Casimir inequalities for the spin-(3/2, ½) Heisenberg zigzag ladder with unequal legs

Each cell n ∈ ℤ has spins aₙ and bₙ of lengths 3/2 and ½ (ħ = 1), and

H = Σₙ [2 (aₙ·bₙ + bₙ·aₙ₊₁) + 3 aₙ·aₙ₊₁ + 4 bₙ·bₙ₊₁].

Bound the ground-state energy per cell, e, in exact rationals by adding angular momenta.

Bounds and percentage ranges are rounded outwards (lower ends down, upper ends up), but a fraction's decimal after ≈ is rounded to the nearest. The gap and percentages come from the printed bounds.

Averaged over n, let x = ⟨aₙ·bₙ + bₙ·aₙ₊₁⟩/2, y = ⟨aₙ·aₙ₊₁⟩ and z = ⟨bₙ·bₙ₊₁⟩, so that e = 4x + 3y + 4z. A block here is two groups of spins, with one coupling inside each and one between them. The pairs in a group of total length A add up to [A(A + 1) − Σs(s + 1)]/2, and groups of lengths A ≥ B have a scalar product in [−B(A + 1), AB]. A block's lowest level, averaged over its images under the lattice's symmetries, is a linear inequality on the means, and a linear program combines these.

Single bonds give x ≥ −5/4, y ≥ −15/4 and z ≥ −3/4, so e ≥ −5 − 45/4 − 3 = −77/4 = −19.25.

Blocks of three spins:
- (a₁ + b₁ + a₂)² ≥ 3/4 (spin ½ or more) puts its three pairs' sum at or above (3/4 − 2×15/4 − 3/4)/2, so 2x + y ≥ −15/4 (the last optimum had −25/4).
- With b₁ + b₂ of length 0 or 1, 2 a₂·(b₁ + b₂) + 5 b₁·b₂ is at least 0 − 15/4 = −15/4 or −5 + 5/4 = −15/4, so 4x + 5z ≥ −15/4 (was −35/4).
- a₂·(a₁ + a₃) ≥ −3/2×(3 + 1), so y ≥ −3 (was −15/4).
Then e = (2/5)(2x + y) + (4/5)(4x + 5z) + (13/5)y ≥ −3/2 − 3 − 39/5 = −123/10 = −12.3. An optimal point is x = −3/8, y = −3, z = −9/20. Such blocks of four, five or six gain nothing in x, y and z alone.

Bring in the uncoupled p = ⟨aₙ·bₙ₊₁ + bₙ·aₙ₊₂⟩/2 and q = ⟨aₙ·aₙ₊₂⟩, which must cancel in the end:
- With a₁ + b₁ + b₂ + a₃ of length 0, 1, 2, 3 or 4, 8 a₂·(a₁ + b₁ + b₂ + a₃) + 3 (a₁·b₁ + a₁·b₂ + a₁·a₃ + b₁·b₂ + b₁·a₃ + b₂·a₃) is at least −27/2, −61/2, −81/2, −87/2 or −87/2, so 22x + 16y + 3z + 6p + 3q ≥ −87/2.
- With b₁ + b₂ of length 0 or 1, −2 a₁·(b₁ + b₂) + 3 b₁·b₂ is at least 0 − 9/4 = −9/4 or −3 + 3/4 = −9/4, so −2x + 3z − 2p ≥ −9/4.
- With a₁ + b₁ of length 1 or 2, −4 a₃·(a₁ + b₁) + 3 a₁·b₁ is at least −6 − 15/4 = −39/4 or −12 + 9/4 = −39/4, so 3x − 4p − 4q ≥ −39/4.
- b₂·(b₁ + b₃) ≥ −½×(1 + 1), so z ≥ −1/2.
Then e = (3/16)(22x + 16y + 3z + 6p + 3q) + (1/256)(4x + 5z) + (9/32)(−2x + 3z − 2p) + (9/64)(3x − 4p − 4q) + (659/256)z ≥ −261/32 − 15/1024 − 81/128 − 351/256 − 659/512 = −11737/1024 ≈ −11.4619. An optimal point is x = −5/16, y = −2803/1024, z = −1/2, p = 11/16, q = 97/64.

All two-group blocks of up to six among seven consecutive spins (ordered a₁, b₁, a₂, …), with 9 unknowns, give e ≥ −11.4045 from 7 inequalities, a separate certificate that is not printed. The uncoupled p and q were picked with hindsight, by trying subsets of the means in this program's certificate.

From above, take products of blocks in which two groups at full length are coupled to their least total spin. The projection theorem gives the moments, and a bond between blocks has their product. Periods of 1, 2, 3 and 4 cells were searched.
- Single spins, repeated every two cells: point a₁, b₂ up and b₁, a₂ down. Then x = (−2×3/4 + 2×3/4)/4 = 0, y = −9/4 and z = −1/4, so e ≤ −31/4 = −7.75.
- Pairs, repeated every two cells: couple b₁ with b₂ to a singlet, so that ⟨b₁·b₂⟩ = −3/4; point a₁ up and a₂ down. Then x = 0, y = −9/4 and z = (−3/4 + 0)/2 = −3/8, so e ≤ −33/4 = −8.25.
- Up to four spins, repeated every four cells: couple b₁ with b₂ to a singlet, so that ⟨b₁·b₂⟩ = −3/4; likewise b₃ with b₄; couple a₂ + a₄ (spin 3) with a₃ to total spin 3/2, pointing down, so that, for example, ⟨a₂·a₃⟩ = −3, ⟨aᶻ₂⟩ = −6/5 and ⟨aᶻ₃⟩ = 9/10; point a₁ up. Then x = 0, y = (−2×9/5 − 2×3)/4 = −12/5 and z = (−2×3/4 + 2×0)/4 = −3/8, so e ≤ −87/10 = −8.7.

Numerically, weighted clusters of 9 spins certify e ≥ −10.956 (0.4 s for the best cluster tried), and a matrix-product state of bond dimension 32 certifies e ≤ −10.380 (0.8 s). The gap between the rational bounds −11.4045 (from all two-group blocks) and −87/10 is 2.70, about 26% of |e| ≈ 10.380. By the numerical bounds, the rational lower bound's own error is 16 to 38% of that gap.

The matrix-product state has x = −0.0807, y = −2.7885, z = −0.4230, p = 0.1324 and q = 1.7944 (uncertified). Its excess over −11737/1024, which includes its own error, is the sum of each inequality's slack times its multiplier:

inequality | slack | multiplier | product
22x + 16y + 3z + 6p + 3q ≥ −87/2 | 2.0172 | 3/16 | 0.3782
4x + 5z ≥ −15/4 | 1.3122 | 1/256 | 0.0051
−2x + 3z − 2p ≥ −9/4 | 0.8776 | 9/32 | 0.2468
3x − 4p − 4q ≥ −39/4 | 1.8007 | 9/64 | 0.2532
z ≥ −1/2 | 0.0770 | 659/256 | 0.1982

These products, from the rounded means, add up to 1.0815.

With coupling J on the z bonds, e = 4x + 3y + Jz. Leaving out the uncoupled pairs, the inequalities above give:

J | optimal x, y, z | e ≥
0 to 5 | −3/8, −3, −9/20 | −21/2 − (9/20)J
5 to 12 | −5/16, −3, −1/2 | −41/4 − (1/2)J